A biaxial molecular magnet of spin 10 in a field along its easy axis: bounds from sums of squares

A giant spin has the anisotropy D S_z² + E′(S_x² − S_y²), with D = 1 and E′ = −0.2, so that x is its easy axis and z its hard one. The Zeeman field is (5, 0, 0). On the 21 states of S = 10, with [S_x, S_y] = iS_z,
H = −0.2 S_x² + 0.2 S_y² + S_z² − 5 S_x.
Bound the lowest eigenvalue E.

Bounds are rounded outwards (lower ones down, upper ones up). Gaps and percentages come from the printed numbers, unless stated otherwise.

A coherent state along the unit vector n has ⟨S_x²⟩ = 95 n_x² + 5, so ⟨H⟩ = −19 n_x² + 19 n_y² + 95 n_z² − 50 n_x + 5. At n = (1, 0, 0), E ≤ −64.000. At the unrounded minimum the curvatures of ⟨H⟩/S are 12.60 and 27.80, so harmonic fluctuations would lower its −64.0000 by (√27.80 − √12.60)²/4, to −64.7421 (uncertified). With m the projection on the unrounded best n, the states m = 9 and 8 lie 20.2 and 38.8 above m = 10, and |⟨10|H|8⟩| ≈ 5.51. Mixing m ≥ 8 gives E ≤ −64.7682, m ≥ 6 gives E ≤ −64.8091 and m ≥ 2 gives E ≤ −64.8110.

Berezin–Lieb. H is an integral over coherent-state projectors, which resolve the identity, of a function found by S_x → 11 n_x and S_x² → 11·11.5 n_x² − 5.5. So E is at least that function's minimum on the sphere. The function is −25.3 n_x² + 25.3 n_y² + 126.5 n_z² − 55 n_x − 5.5. Adding 53.13 (n² − 1) and completing squares, E ≥ −5.5 − 53.13 − 27.5²/27.83 ≥ −85.804.

Real squares. Adding 0.44 times the Casimir S_x² + S_y² + S_z² = 110 gives H + 48.4 = 0.24 S_x² + 0.64 S_y² + 1.44 S_z² − 5 S_x. Completing each square, E ≥ −48.4 − 2.5²/0.24 ≥ −74.442. Equality would need the sharp values S_x ≈ 10.4, S_y = 0 and S_z = 0, against ΔS_y ΔS_z ≥ |⟨S_x⟩|/2 ≈ 5.2.

Complex squares are positive too, and bring in the commutators:
A = 0.2047 S_x − 2.0392, A†A = 0.04190209 S_x² − 0.83484848 S_x + 4.15833664,
B = 1.4047 S_z − 0.9216 iS_y, B†B = 0.84934656 S_y² + 1.97318209 S_z² − 1.29457152 S_x.
With 0.4047 times the Casimir,
H + 44.517 = 0.2047 S_x² + 0.6047 S_y² + 1.4047 S_z² − 5 S_x = A†A/0.2047 + B†B/1.4047 + r S_y² − 2.0392²/0.2047,
where r = 0.6047 − 0.9216²/1.4047 ≈ 5.4×10⁻⁵ > 0. So E ≥ −44.517 − 2.0392²/0.2047 ≥ −64.832.

Diagonalization gives E ≤ −64.811073, which is about 0.811 below the best coherent state's −64.0000. Gaps are shares of that 0.811. The ground state's unrounded moments give ⟨A†A/0.2047⟩ ≈ 0.019, ⟨B†B/1.4047⟩ ≈ 0.00059 and ⟨r S_y²⟩ ≈ 0.00040. The harmonic estimate is too high by 8.5%. The best sums of squares of polynomials of degree d in the spin give these bounds, beside the (uncertified) moments of their dual solutions. Each row has its own certificate, which isn't printed, so d = 1 can beat the rounded squares above.
d | operators | E ≥ | gap | ⟨S_x²⟩ | ⟨S_y²⟩ | ⟨S_z²⟩ | ⟨S_x⟩ | time
1 | 4 | −64.830885 | 2.4% | 99.15 | 7.59 | 3.27 | 9.96 | 20 ms
2 | 9 | −64.811079 | 0.00074% | 99.19 | 7.50 | 3.30 | 9.95 | 50 ms
exact | – | −64.811074 | – | 99.19 | 7.50 | 3.30 | 9.95 | –

For other spins, with the linear terms multiplied by S/10, the energy, that scale and each method's gap are below. The row S = 10 uses the figures above, and the others unrounded ones.
S | E ≤ | scale | Berezin–Lieb | real squares | d = 1 | d = 2
5/2 | −3.097 | 0.223 | 2616% | 1055% | 6.3% | 0.23%
5 | −14.916 | 0.417 | 2612% | 1146% | 4.4% | ≤0.01%
10 | −64.811 | 0.811 | 2589% | 1188% | 2.4% | 0.00074%
20 | −269.602 | 1.60 | 2572% | 1207% | 1.3% | ≤0.01%
40 | −1099.185 | 3.19 | 2562% | 1217% | 0.66% | ≤0.01%